5 to 104 fermions held together by a linear potential

N identical fermions move in the three-dimensional continuum at zero total momentum, with H = Σpᵢ²/2m + Σv(rᵢⱼ) over all pairs and v(r) = r. Units are ħ = m = 1. They have three spin states. Bound the bottom E of the spectrum when these hold 2 + 2 + 1, 7 + 7 + 7 or 35 + 35 + 34 particles.

Bounds are rounded outwards (lower ones down, upper ones up), with each boson energy in the summary rounded up. Gaps come from the printed numbers.

Pairs. At zero total momentum H is the sum over pairs of ap² + v with a = 2/N (Hall–Post), so an even pair is above that operator's lowest even level, and an odd pair above its lowest odd one. Even pairs outnumber odd ones by at most Σ(column − row) over the Young diagram whose columns are the spin populations.
Stars. H is also half the sum, over each choice of a central particle, of the others moving independently around it in ap² + v with a = 1/(N − 1) (Lévy-Leblond). They must fill its levels by Pauli's rule. Let Fₙ be the sum of the lowest n states; labels such as 1p count the levels within a partial wave. A spin state with n particles then contributes [(N − n)Fₙ + nFₙ₋₁]/2.
Upper bounds come from determinants of oscillator orbitals, the lowest being exp(−r²/2s), filled in the order x, y, z, xx, xy, xz, yy, …. With Q quanta, their internal kinetic energy is (Q + (3/2)(N − 1))/2s, and their potential energy is a sum of Talmi integrals Iₖ, the means of v in the densities r²ᵏ exp(−r²/2s). As v is concave in r², any tangent α + λr² lies above it, and that solvable problem bounds E from the same side (envelope theory).

N = 2 + 2 + 1. At a = 2/5 the even and odd levels are at least 1.722 and 2.476. The diagram gives 2, so at least 4 of the 10 pairs are odd, and E ≥ 6 × 1.722 + 4 × 2.476 ≥ 20.23. At a = 1/4 the lowest states are at or above 1.472 (1s) and 2.117 (1p ×3), so E ≥ 3 F₂ + 4 F₁ = 3 × 3.589 + 4 × 1.472 ≥ 16.65. The determinant has Q = 2 and ⟨H⟩ = 4/s + (23/4)I₀ + (7/2)I₁ + (3/4)I₂. At s = 0.571, I₀, I₁, … ≈ 1.206, 1.608, 1.929, so ⟨H⟩ ≈ 7.01 + 14.01 and E ≤ 21.02. The tangent at r = 1.47 has α ≈ 0.7350 and λ ≈ 0.3401, so E ≤ 10α + 8√(10λ) ≤ 22.11.

N = 7 + 7 + 7. At a = 2/21 the even and odd levels are at least 1.067 and 1.534. The diagram gives −42, so at least 126 of the 210 pairs are odd, and E ≥ 84 × 1.067 + 126 × 1.534 ≥ 282.9. At a = 1/20 the lowest states are at or above 0.861 (1s), 1.238 (1p ×3), 1.506 (2s) and 1.565 (1d ×5), so E ≥ 21 F₇ + 10.5 F₆ = 21 × 9.211 + 10.5 × 7.646 ≥ 273.7. The determinant has Q = 27 and ⟨H⟩ = 28.5/s + (3387/64)I₀ + (1521/16)I₁ + (405/32)I₂ + (549/16)I₃ + (963/64)I₄. At s = 0.246, I₀, I₁, … ≈ 0.79148, 1.0553, 1.2664, 1.4473, 1.6081, so ⟨H⟩ ≈ 115.9 + 232.1 and E ≤ 348.0. The tangent at r = 1.16 has α ≈ 0.5800 and λ ≈ 0.4310, so E ≤ 210α + 57√(42λ) ≤ 364.4.

N = 35 + 35 + 34. At a = 1/52 the even and odd levels are at least 0.6264 and 0.9005. The diagram gives −1648, so at least 3502 of the 5356 pairs are odd, and E ≥ 1854 × 0.6264 + 3502 × 0.9005 ≥ 4314. At a = 1/103 the lowest states are at or above 0.4987 (1s), 0.7170 (1p ×3), 0.8720 (2s), 0.9062 (1d ×5), 1.0420 (2p ×3), 1.0775 (1f ×7), 1.1777 (3s), 1.2009 (2d ×5) and 1.2361 (1g ×9), so E ≥ 69 F₃₅ + 70 F₃₄ + 17 F₃₃ = 69 × 37.0283 + 70 × 35.7922 + 17 × 34.5561 ≥ 5647. The determinant has Q = 311 and ⟨H⟩ ≈ 232.75/s + 15045 √s. At s = 0.0986, ⟨H⟩ ≈ 2361 + 4724 and E ≤ 7085. The tangent at r = 0.923 has α ≈ 0.46150 and λ ≈ 0.54171, so E ≤ 5356α + 465.5√(208λ) ≤ 7414.

Summary. The first bound puts every pair in the even level. The gap is between the best lower bound and the upper one, relative to the trial state's kinetic energy.
N | no Pauli rule | parity | stars | upper bound | gap
2 + 2 + 1 | 17.22 | 20.23 | 16.65 | 21.02 | 11% (parity)
7 + 7 + 7 | 224.0 | 282.9 | 273.7 | 348.0 | 56% (parity)
35 + 35 + 34 | 3354 | 4314 | 5647 | 7085 | 61% (stars)
Subtracting the energy of a Gaussian state of as many bosons proves that antisymmetry costs at least 20.23 − 17.28 = 2.95 for N = 5, 282.9 − 224.9 = 58.0 for N = 21 and 5647 − 3365 = 2282 for N = 104.